Beyond T2 with three-electron density matrices: chlorobenzene (C₆H₅Cl) with C2–H1 at 1.8 Å, (6e, 6o)

The model geometry is planar C2v, with these bond lengths in Å: C1–Cl 1.73; C1–C2, C1–C6 1.39; C2–C3, C5–C6 1.38; C3–C4, C4–C5 1.38; C2–H1, C6–H5 1.08; C3–H2, C5–H4 1.08; C4–H3 1.08. Angles: C6–C1–C2 121°, C3–C2–C1 119°, H1–C2–C1 120°, H2–C3–C2 119°. From there C2–H1 is set to 1.8 Å, the pieces moving rigidly. H is the Coulomb Hamiltonian of 6 electrons in the 6 natural orbitals of a ¹A′ CASSCF/6-31G solution, with 26 inner orbitals (22 a′, 4 a″) kept full. This finite model is defined by its integrals in double precision, and its lower bounds say nothing about the continuum.

Orbitals (Cs labels; main atomic weights):
1 (a′): σ(C2–C3); C3 2p 40%, C2 2p 31%
2 (a″): π(C2–C3); C2 2p 46%, C3 2p 37%
3 (a′): σ(C2–H1); H1 1s 48%, C2 2p 39%
4 (a′): σ*(C2–H1); H1 1s 51%, C2 2p 34%
5 (a″): π*(C2–C3); C2 2p 45%, C3 2p 36%
6 (a′): σ*(C2–C3); C2 2p 30%, C3 2p 29%, C3 2s 21%

The determinant Φ with occupations |222000⟩ lies at −689.3657 hartree. E is H's lowest singlet eigenvalue, in millihartree (mEh) from there, and −E will be called the correlation energy. How much of the gap that the two-electron conditions leave do the four three-electron conditions close, and which of them matter?

Energy bounds are rounded outwards (lower ones down, upper ones up). The gaps and percentages that follow come from the printed numbers.

⟨H⟩ is linear in the one- and two-electron density matrices (the moments), so its minimum under conditions that every state obeys is a lower bound, here certified in interval arithmetic. The minimizing moments are called the optimum. With annihilators a, occupations n = a†a and their total N, ⟨B†B⟩ ≥ 0 for any linear combination B of monomials aa (D), a†a† (Q) or a†a (G). For aaa (T1) or a†aa (T2), the three-electron terms cancel in ⟨B†B + BB†⟩ ≥ 0. The moments are spin-invariant, and obey the sum rules ⟨X(N − 6)⟩ = ⟨XS_z⟩ = 0 for X = 1 or a†a.

Full CI (95 ¹A′ functions) gives a state Ψ with the leading weights |222000⟩ 0.904, |220200⟩ 0.062, |202020⟩ 0.013, |112011⟩ 0.0074, |211110⟩ 0.0051, |022002⟩ 0.0034. Ψ proves E ≤ −94.5830 and is numerically exact, so a lower bound's gap to that is its own slack. With two-electron moments alone:
conditions | E ≥ | gap | gap over −E | seconds
DQG | −99.84 | 5.257 | 5.6% | 0.06
DQG+T1 | −95.841 | 1.258 | 1.3% | 0.1
DQG+T1+T2 | −94.822 | 0.239 | 0.25% | 0.5

T1 and T2 each ask only that a sum of two squares be positive. With three-electron moments as further unknowns, each square can be held positive alone: ⟨B†B⟩ ≥ 0 for B of type aaa (D3) and a†a†a† (Q3), which add up to T1, and a†aa (E3) and a†a†a (F3), which add up to T2. The sum rules, now also with X = a†a†aa, tie the 20 electron triples to the 15 pairs. The unknowns grow from 204 to 1,579, and the new conditions are matrices of these sizes, by spatial symmetry.
operators | a′ | a″
D3, Q3, spin 1/2 | 36 | 34
D3, Q3, spin 3/2 | 8 | 12
E3, F3, spin 1/2 | 112 | 104
E3, F3, spin 3/2 | 44 | 46

Each line below adds some of them to DQG+T1+T2. An eigenvalue is the least value of a condition's mean square over B with coefficients of norm 1, and the last column has those below −10⁻⁵ of the conditions left out, at the optimum found. That optimum is uncertified. Its three-electron moments do not enter ⟨H⟩ and need not be unique, so one violated inequality can sometimes be mended at no cost, even where the whole condition cannot.
added | E ≥ | gap over −E | share of the DQG+T1+T2 gap closed | seconds | eigenvalues
D3 and Q3 | −94.820 | 0.25% | 0.8% | 3.6 | E3 −0.0017, F3 −0.0019
E3 | −94.6070 | 0.025% | 90% | 4.3 | D3 −0.00001, Q3 −0.00019, F3 −0.00028
F3 | −94.6130 | 0.032% | 87% | 4.5 | D3 −0.00030, E3 −0.00046
E3 and F3 | −94.5875 | 0.0048% | 98% | 5.5 | –
all four | −94.5873 | 0.0045% | 98% | 6.0 | –

With D3 and Q3, the optimum violates F3, for example on orbitals 2 [π(C2–C3)], 3 [σ(C2–H1)], 4 [σ*(C2–H1)] and 5 [π*(C2–C3)]. Take B₁ = a†₄↑a†₅↑a₂↓, B₂ = a†₂↑a†₄↑a₅↓ and B₃ = a†₃↑a†₄↑a₄↓.
rounded mean of | Ψ | optimum
B₁†B₁ = n₂↓(1−n₄↑)(1−n₅↑) = n₂↓ − n₂↓n₄↑ − n₂↓n₅↑ + n₂↓n₄↑n₅↑ | 0.90877 | 0.90799
B₂†B₂ = (1−n₂↑)(1−n₄↑)n₅↓ | 0.01371 | 0.01402
B₃†B₃ = (1−n₃↑)(1−n₄↑)n₄↓ | 0.00123 | 0.00136
B₁†B₂ = (1−n₄↑)a†₂↑a†₂↓a₅↓a₅↑ | −0.10987 | −0.11095
B₁†B₃ = (1−n₄↑)a†₂↓a†₃↑a₅↑a₄↓ | −0.03132 | −0.03161
B₂†B₃ = −(1−n₄↑)a†₃↑a†₅↓a₄↓a₂↑ | 0.00397 | 0.00435
For B = B₁ + 11B₂ − 13B₃, the last column gives ⟨B†B⟩ = 0.90799 + 121×0.01402 + 169×0.00136 − 22×0.11095 + 26×0.03161 − 286×0.00435 = −0.02889, against 0.03731 in Ψ. T2 lets this pass, because the optimum's ⟨BB†⟩ is about 5.4, which makes up for it. Imposing this 3×3 block alone gains next to nothing.

With F3, the optimum violates E3, for example on orbitals 1 [σ(C2–C3)], 2 [π(C2–C3)], 3 [σ(C2–H1)], 4 [σ*(C2–H1)], 5 [π*(C2–C3)] and 6 [σ*(C2–C3)]. Take B₁ = a†₅↓a₃↓a₃↑, B₂ = a†₅↓a₄↓a₄↑, B₃ = a†₁↑a₆↑a₅↑ and B₄ = a†₂↓a₆↓a₆↑.
rounded mean of | Ψ | optimum
B₁†B₁ = n₃↑n₃↓(1−n₅↓) = n₃↑n₃↓ − n₃↑n₃↓n₅↓ | 0.91218 | 0.91213
B₂†B₂ = n₄↑n₄↓(1−n₅↓) | 0.06232 | 0.06230
B₃†B₃ = (1−n₁↑)n₅↑n₆↑ | 0.00125 | 0.00129
B₄†B₄ = (1−n₂↓)n₆↑n₆↓ | 0.00036 | 0.00040
B₁†B₂ = (1−n₅↓)a†₃↑a†₃↓a₄↓a₄↑ | −0.23792 | −0.23794
B₁†B₃ = a†₃↑a†₃↓a₅↓a†₁↑a₆↑a₅↑ = a†₁↑a†₃↑a†₃↓a₆↑a₅↓a₅↑ | 0.00034 | 0.00048
B₁†B₄ = a†₃↑a†₃↓a₅↓a†₂↓a₆↓a₆↑ = −a†₂↓a†₃↑a†₃↓a₆↓a₆↑a₅↓ | −0.00012 | −0.00009
B₂†B₃ = a†₄↑a†₄↓a₅↓a†₁↑a₆↑a₅↑ = a†₁↑a†₄↑a†₄↓a₆↑a₅↓a₅↑ | −0.00008 | 0.00007
B₂†B₄ = a†₄↑a†₄↓a₅↓a†₂↓a₆↓a₆↑ = −a†₂↓a†₄↑a†₄↓a₆↓a₆↑a₅↓ | 0.00001 | 0.00031
B₃†B₄ = n₆↑a†₂↓a†₅↑a₆↓a₁↑ | −0.00038 | −0.00038
For B = 4B₁ + 15B₂ − 6B₃ − 13B₄, the last column gives ⟨B†B⟩ = 16×0.91213 + 225×0.06230 + 36×0.00129 + 169×0.00040 − 120×0.23794 − 48×0.00048 + 104×0.00009 − 180×0.00007 − 390×0.00031 − 156×0.00038 = −0.03364, against 0.11970 in Ψ. T2 lets this pass, because the optimum's ⟨BB†⟩ is about 202, which makes up for it. Imposing this 4×4 block alone gains next to nothing.

The optima can be compared with Ψ. In this selection, n with no arrow counts both spins, and S is an orbital's spin.
rounded mean of | Ψ | all four | DQG+T1+T2 | DQG
n₁ | 1.981 | 1.981 | 1.981 | 1.979
n₂ | 1.956 | 1.956 | 1.956 | 1.948
n₃ | 1.866 | 1.866 | 1.866 | 1.862
n₄ | 0.135 | 0.135 | 0.135 | 0.140
n₅ | 0.044 | 0.044 | 0.044 | 0.051
n₆ | 0.018 | 0.018 | 0.018 | 0.020
a†₄↑a†₄↓a₃↓a₃↑ | −0.243 | −0.243 | −0.243 | −0.248
a†₅↑a†₅↓a₂↓a₂↑ | −0.118 | −0.118 | −0.119 | −0.125
a†₆↑a†₆↓a₁↓a₁↑ | −0.061 | −0.061 | −0.062 | −0.066
S₂·S₅ | −0.006 | −0.006 | −0.006 | −0.006
S₁·S₆ | −0.005 | −0.005 | −0.005 | −0.006

So −94.5873 ≤ E ≤ −94.5830. The three-electron conditions divide the gap by about 0.239/0.0043 = 56, for 12 times the run time.